Ising triangular-lattice fragment of five spins with a mode that stretches one bond and shortens another

With Pauli matrices X, Y, Z, and no cut-off on the quanta, whose energy is the unit,
H = h + a†a + gV(a + a†), g = 0.4,
h = 0.5(X₁ + X₂ + X₃ + X₄ + X₅) + 0.5(Z₁Z₂ + Z₂Z₃ + Z₂Z₅ + Z₃Z₄ + Z₃Z₅),
V = Z₁Z₂ − Z₃Z₅.
Enclose the lowest energy E.

Bounds are rounded outwards (lower ones down, upper ones up). Gaps come from the printed numbers.

h has the lowest level −2.986. With |A|² = A†A, dropping |a + gV|² leaves h − 0.16V² ≥ −3.317, where
V² = 2 − 2Z₁Z₂Z₃Z₅.
The bound ignores the commutators
C = [h, V] = −i(Y₁Z₂ + Z₁Y₂ − Y₃Z₅ − Z₃Y₅),
D = [V, C] = −2(X₁ + X₂ + X₃ + X₅),
C†C = 4 + 2(X₁X₂ + X₃X₅) − 2(Y₁Z₂Y₃Z₅ + Y₁Z₂Z₃Y₅ + Z₁Y₂Y₃Z₅ + Z₁Y₂Z₃Y₅).

Eigenstates have ⟨[H, Va]⟩ = ⟨(C − V)a − gV²⟩ = 0. Adding cg times this and its adjoint turns the square into |a + g(1 − c)V − gcC|², and leaves h − g²[(1 + c²)V² − c(1 − c)D + c²C†C]. Its lowest level, a lower bound on E for any c, is at least −3.235 at c = 0.1, −3.213 at 0.15, −3.203 at 0.2, −3.205 at 0.25 and −3.218 at 0.3 (near the best of eleven values tried, 9 ms in all). For c = 0.2 the operator is
h − 0.1664V² + 0.0256D − 0.0064C†C = −0.3584 + 0.4488(X₁ + X₂ + X₃ + X₅) + 0.5X₄ − 0.0128(X₁X₂ + X₃X₅) + 0.5(Z₁Z₂ + Z₂Z₃ + Z₂Z₅ + Z₃Z₄ + Z₃Z₅) + 0.0128(Y₁Z₂Y₃Z₅ + Y₁Z₂Z₃Y₅ + Z₁Y₂Y₃Z₅ + Z₁Y₂Z₃Y₅) + 0.3328Z₁Z₂Z₃Z₅.

The adiabatic bound works with the coordinate q = (a + a†)/2 instead. The zero-point energy of an oscillator of frequency κ gives a†a ≥ (1 − κ²)q² − (1 − κ)/2, and what is left can be minimized at each q. The lowest level of h + 0.8qV is concave in q, so it lies above its chords, and its slope is at most 1.6 in size. At q = −1, −0.8, …, 1 it is at least −3.366, −3.211, −3.091, −3.01, −2.974, −2.986, −3.052, −3.17, −3.338, −3.545, −3.781. With κ = 0.5 the worst piece is −2.717 − 1.035q + 0.75q² − 0.25, at q ≈ 0.690, so E ≥ −3.325. A finer and wider grid gives −3.320 at κ = 0.5, and a coherent state at q = 0.3 gives E ≤ −3.013.

Ritz gives −3.100 with 1 quantum, −3.1246 with 2 and −3.13057 with 4. From below, E ≥ x if every 32×32 pivot Fₙ = h + n − x − (n + 1)g²VFₙ₊₁⁻¹V is positive, where a completed square shows Fₙ ≥ n/2 for large n. With that and Ritz at 15 quanta, E is in [−3.1306870, −3.1306869] (30 ms). Relative to the shift from h's level (≈ 0.145) the gaps are 128% (square), 50% (commutator) and 131% (adiabatic).

uncertified means | h | V² | D | C†C
lowest level at c = 0 | −2.95 | 2.30 | 6.62 | 6.04
at c = 0.2 | −2.94 | 2.34 | 6.42 | 5.96
Ritz state, with ⟨a†a⟩ ≈ 0.12 | −2.87 | 2.27 | 6.09 | 6.77

As g varies, with the lower bounds on the left:
g | square | commutator (c) | adiabatic (κ) | E | coherent state
0.1 | −3.005 | −2.998 (0.2) | −3.022 (0.95) | [−2.993, −2.992] | −2.986
0.2 | −3.062 | −3.033 (0.2) | −3.082 (0.85) | [−3.016, −3.015] | −2.988
0.3 | −3.163 | −3.098 (0.2) | −3.175 (0.7) | [−3.058, −3.057] | −2.994
0.4 | −3.317 | −3.203 (0.2) | −3.320 (0.5) | [−3.131, −3.130] | −3.013
0.6 | −3.834 | −3.633 (0.2) | −3.901 (0.2) | [−3.519, −3.518] | −3.451
0.8 | −4.712 | −4.541 (0.15) | −4.919 (0.1) | [−4.462, −4.461] | −4.443